Zero-range trimers of one atom each of ⁸⁷Rb, ⁵³Cr and ⁴¹K

One atom each of ⁸⁷Rb, ⁵³Cr and ⁴¹K are at rest in the continuum, with orbital angular momentum L = 0. Units are such that ħ²/2m = 41/87, 41/53 and 1. The ⁸⁷Rb–⁵³Cr, ⁸⁷Rb–⁴¹K and ⁵³Cr–⁴¹K pairs have zero-range s-wave forces, which act only while the third particle's wave number q is below Λ = 1. The scattering length is a₁ = −50, −100, −3000, ∞, 5000, 200 or 20 for the first, with a₂ = 30 and a₃ = ∞. Enclose the trimers' energies E = −B.

Bounds and ranges are rounded outwards (lower ends down, upper ends up), with λ and each entry of Schur's maximum rounded up. Percentage excesses come from the printed bounds.

Counting levels. Below the dimer threshold, the number of levels under −B equals the number of eigenvalues above 1 of the Skorniakov–Ter-Martirosian kernel K(q, q′) on 0 < q < Λ (Birman–Schwinger). With k = ħ²/2m, a pair ij and its spectator l have kinetic energy κp² + νq², where κ = kᵢ + kⱼ and ν = kₗ + kᵢkⱼ/κ, and d(q) is the pair's inverse scattering amplitude. Passing a particle k from a pair κ to a pair κ′ contributes w/(π sin φ) times the Legendre function Q₀(z) = artanh(1/z), where sin φ = k/√(κκ′) and w counts the exchanges:
⁸⁷Rb–⁵³Cr has κ ≈ 1.245 and ν = 181/140, so d₁(q) = √(1.039q² + 0.8033B) − 1/a₁;
⁸⁷Rb–⁴¹K has κ = 128/87 and ν ≈ 1.094, so d₂(q) = √(0.7435q² + (87/128)B) − 1/a₂;
⁵³Cr–⁴¹K has κ = 94/53 and ν ≈ 0.9074, so d₃(q) = √(0.5116q² + (53/94)B) − 1/a₃;
w = 1 and sin φ ≈ 0.3482 give K₁₂ ≈ 0.9141 Q₀[((128/87)q² + 1.245q′² + B)/((82/87)qq′)]/√(d₁(q) d₂(q′));
w = 1 and sin φ ≈ 0.5206 give K₁₃ ≈ 0.6114 Q₀[((94/53)q² + 1.245q′² + B)/((82/53)qq′)]/√(d₁(q) d₃(q′));
w = 1 and sin φ ≈ 0.6191 give K₂₃ ≈ 0.5142 Q₀[((94/53)q² + (128/87)q′² + B)/(2qq′)]/√(d₂(q) d₃(q′)).
K is symmetric, and its other blocks vanish. These decimals are rounded, and everything is calculated from the unrounded κ, ν and sin φ.

Scale invariance. At B = 1/a = 0 and without the cut-off, each block multiplies q^(is − 1/2) by 2w sinh(φs)/[s sin 2φ cosh(πs/2)], with q measured in units of √κ. At s = 0 these form the matrix [0, 1.0896, 1.2319; 1.0896, 0, 1.3730; 1.2319, 1.3730, 0], whose top eigenvalue is at most λ = 2.467. It falls to 1 at s₀ ∈ [1.02513, 1.02514], so when every a is infinite there is an Efimov tower, with energy ratios tending to exp(2π/s₀) ≈ 459. Since Q₀ is positive and falls as B grows, Schur's test rules out levels below −B if d(q) ≥ λq√(ν/κ) for all q < Λ. Take a₁ = −50, where the threshold is at B ≈ 0.001635. The worst q is Λ, so B ≤ max of κ(λΛ√(ν/κ) + 1/a)² − νΛ², that is of 6.46, 5.78 and 4.62.

Sharper tests. A trace of K² or K⁴ below 1 also excludes levels. For two-sided bounds, K is interpolated at n Gauss points on each of about 5 panels (more at shallower depths). Analyticity bounds the error in the Hilbert–Schmidt norm by a δ ∝ 3⁻ⁿ, and no eigenvalue moves by more. For the lowest level:
test | B ≥ | B ≤ | its excess over the best lower bound | time
Schur's test | – | 6.46 | 11952% | <0.01 s
tr K² < 1 | – | 0.113 | 111% | 0.1 s
tr K⁴ < 1 | – | 0.0611 | 14% | 0.1 s
n = 7, δ ≈ 0.11 | 0.029 | 0.096 | 79% | 0.2 s
n = 10, δ ≈ 0.0042 | 0.0524 | 0.0548 | 2.2% | 0.2 s
n = 14, δ ≈ 5.2×10⁻⁵ | 0.053586 | 0.053616 | 0.028% | 0.2 s
n = 19, δ ≈ 2.2×10⁻⁷ | 0.05360074 | 0.05360098 | 0.00045% | 0.3 s
At that level K's largest eigenvalues in size are about 1.000, −0.577, −0.423, 0.193 and −0.116; all but the 1 are slack in the traces. The leading eigenvector is 30% ⁸⁷Rb–⁵³Cr, 34% ⁸⁷Rb–⁴¹K and 36% ⁵³Cr–⁴¹K. As the depth below threshold shrinks, the three highest eigenvalues rise (uncertified; the trace runs over all, unrounded):
depth | first | second | third | tr K²
5 | 0.0487 | 0.00023 | 1.5×10⁻⁶ | 0.003582
0.5 | 0.4036 | 0.0248 | 0.00178 | 0.2470
0.05 | 1.009 | 0.1969 | 0.0386 | 1.602
0.005 | 1.468 | 0.4829 | 0.1470 | 3.664
0.0005 | 1.724 | 0.7077 | 0.2555 | 5.440
5×10⁻⁶ | 1.862 | 0.8334 | 0.3155 | 6.650
5×10⁻⁸ | 1.877 | 0.8460 | 0.3211 | 6.788

The spectrum, with n = 19 (14 for the last column) and up to five levels. Depths are measured from the threshold.
a₁ | threshold B | depths of the levels | any other is shallower than
−50 | 0.001635 | [0.05196, 0.05197] | 2×10⁻⁷
−100 | 0.001635 | [0.05335, 0.05336] | 2×10⁻⁷
−3000 | 0.001635 | [0.05474, 0.05476] | 2×10⁻⁷
∞ | 0.001635 | [0.05479, 0.05480] | 2×10⁻⁷
5000 | 0.001635 | [0.05482, 0.05483] | 2×10⁻⁷
200 | 0.001635 | [0.05554, 0.05555] | 2×10⁻⁷
20 | 0.003112 | [0.06140, 0.06141] | 3×10⁻⁷